Driven Jaynes–Cummings model: lowest level of a sector

A doublet (σz = ±1, σ₊ = σ₋† = |↑⟩⟨↓|) couples to an untruncated oscillator a. In units of a's quantum,
H = a†a + σz + 1.5(aσ₊ + a†σ₋) + 0.5(σ₊ + σ₋).
Enclose the lowest energy E among the states that H connects to |0,↓⟩ (no quanta).

Bounds are rounded outwards (lower ones down, upper ones up). Gaps, misses and percentage errors come from the printed numbers.

aσ₊ annihilates |0,↓⟩, and σ₊ and a†σ₋ alternately generate |0,↓⟩, |0,↑⟩, |1,↓⟩, |1,↑⟩, |2,↓⟩, …. In this chain d(n) = ⟨n|H|n⟩ and β(n) = ⟨n−1|H|n⟩², counting sites from 0.
|j,↓⟩: d(2j) = j − 1, β(2j) = 2.25j.
|j,↑⟩: d(2j+1) = j + 1, β(2j+1) = 0.25.
Thus d = −1, 1, 0, 2, 1, 3, 2, 4, … and β = 0, 0.25, 2.25, 0.25, 4.5, 0.25, 6.75, 0.25, ….

For any weight q > 0, a link can lower the energy by at most qψ(n)² + (β/q)ψ(n−1)², by a completed square. So H ≥ diag R, with R(n) = d(n) − q(n) − β(n+1)/q(n+1) and q(0) = 0. The weights q(2j) = j and q(2j+1) = 0.4 give
R(2j) = j − 1 − j − 0.625 = −1.625,
R(2j+1) = j + 1 − 0.4 − 2.25 = j − 1.65.
So R = −1.625, −1.65, −1.625, −0.65, −1.625, … and E ≥ R(1) = −1.65.

Now keep sites 0 to 6 exact. For the tail, q(2j) = 0.9j and q(2j+1) = 1.25 give
R(2j) = j − 1 − 0.9j − 0.2 = 0.1j − 1.2,
R(2j+1) = j + 1 − 1.25 − 2.5 = j − 2.75.
Beyond site 6, R(n) ≥ R(8) = −0.8 ≥ x = −1.415, so there the pivots of H − x, eliminated inwards by p(n) = d(n) − x − β(n+1)/p(n+1), are at least q(n). From q(7) = 1.25, rounding down:
p(6): 3.415 − 0.25/1.25 → 3.215
p(5): 4.415 − 6.75/3.215 → 2.315
p(4): 2.415 − 0.25/2.315 → 2.307
p(3): 3.415 − 4.5/2.307 → 1.464
p(2): 1.415 − 0.25/1.464 → 1.244
p(1): 2.415 − 2.25/1.244 → 0.606
p(0): 0.415 − 0.25/0.606 → 0.002
All are positive, so E ≥ −1.415. The state ψ = (20, −17, 20, −7, 6, −1, 1) has Σψ² = 1176 and Σdψ² = −400 + 289 + 98 + 36 + 3 + 2 = 28, and the links subtract 2(340√0.25 + 340√2.25 + 140√0.25 + 42√4.5 + 6√0.25 + 1√6.75) ≥ 1689.3, so ⟨H⟩ ≤ (28 − 1689.3)/1176 ≤ −1.412.

The coupling lowers the level by S = d(0) − E ≈ 0.414. Each row is a separate certificate, whose pivots keep more digits than the worked ones.
last site kept | lower (pivots) | upper (chain cut there) | gap/S | time
1 | −1.81 | −1.11 | 1.7 | 2 ms
2 | −1.75 (tail) | −1.35 | 0.97 | 3 ms
4 | −1.4175 | −1.4106 | 0.017 | 4 ms
6 | −1.41398 | −1.41379 | 4.6e-4 | 3 ms
8 | −1.4138596 | −1.4138575 | 5.1e-6 | 4 ms
10 | −1.413858101 | −1.413858090 | 2.7e-8 | 4 ms
(tail): set by the least R further out.

The bound −1.65 misses by 57% of S, of which 26% is ⟨R⟩ − R(1) and 74% the dropped squares. Uncertified, ⟨a†a⟩ ≈ 0.457 and ⟨σz⟩ ≈ −0.445.

Second-order perturbation theory about site 0 gives −1 − 0.25/2 ≈ −1.125, which is too high by 70% of S. Fourth order adds (0.25/2²)(0.25/2 − 2.25/1) ≈ −0.133, and the sum, −1.258, is too high by 38% of S.

With the couplings scaled by λ, new round weights, and the miss and S taken from each row's upper bound:
λ | bound from the least R | E | its miss/S
0.25 | −1.01250 | [−1.00837, −1.00836] | 50%
0.5 | −1.05000 | [−1.04199, −1.04198] | 19%
1.5 | −4.78 | [−2.34, −2.33] | 184%
2 | −8.16 | [−3.57, −3.56] | 180%
3 | −19.38 | [−6.90, −6.89] | 212%